Frustrating spins 1/2 on a 10-site fragment of the simple cubic lattice

All 10 sites have spin s = 1/2. H = Σ J Sᵢ·Sⱼ over 14 bonds:
J = 1 on 3–4, 3–5, 4–6, 5–6, 7–8, 7–9, 8–10, 9–10
J = −1 on 1–4, 2–5, 3–7, 6–10
J = x on 4–8, 5–9
As x rises from 0, bound the first point x* at which the ground state's total spin changes.

Bounds are rounded outwards (lower ones down, upper ones up), and the intercepts and slopes of the states' lines are rounded up.

Write H = A + xB. For x ≤ 0, Lieb–Mattis applies to the sublattices {1,2,4,5,8,9} and {3,6,7,10}, of spins 6×1/2 = 3 and 4×1/2 = 2, so S = 1. Let E be the lowest energy with S = 1, and F that of the other 5 sectors. Certified diagonalization (<0.1 s) gives, at x = 0:
S | multiplets | energy ≥ | slope ⟨B⟩ ≤
0 | 42 | −4.270 | 0.232
1 | 90 | −4.394 | 0.249
2 | 75 | −3.657 | 0.368
3 | 35 | −2.604 | 0.341
4 | 9 | −0.935 | 0.455
The one sector left out has energy ≥ 0.999.

Split B into solvable pieces:
  S₄·S₈ ≥ −(1/2)×(1/2 + 1) = −0.75; likewise S₅·S₉
So B ≥ −2×0.75 = −1.5. By Weyl, F ≥ −4.27 − 1.5x while E's state at x = 0 gives E ≤ −4.393 + 0.249x, so x* ≥ 0.123/1.749 ≥ 0.0703.

E and F are concave, so they lie above their chords and below their states' lines ⟨A⟩ + x⟨B⟩. The spin holds while one of E's lines is under F's chords, and has changed once one of F's lines is under E's chords.
x = 2: E ≥ −4.829 with line −3.247 − 0.79x, and F ≥ −4.62 (S = 0) with line −3.049 − 0.784x.
  −4.393 + 0.249x minus F's chord is −0.123 at 0 and 0.725 at 2, so x* ≥ 2×0.123/0.848 ≥ 0.29.
x = 1: E ≥ −4.319 with line −4.139 − 0.178x, and F ≥ −4.183 (S = 0) with line −4.069 − 0.112x.
  [0, 1] is safe: at worst, where two of E's lines meet at 0.254/0.427, −4.244 < −4.219.
  [1, 2] is safe: at worst, where two of E's lines meet at 0.892/0.612, −4.398 < −4.383.

So S = 1 for every x up to 2, and x* is larger, if it exists. Classical spins start to cant near 0.500. Further diagonalization finds a ground state with S = 1 at x = 3, 5 and 10.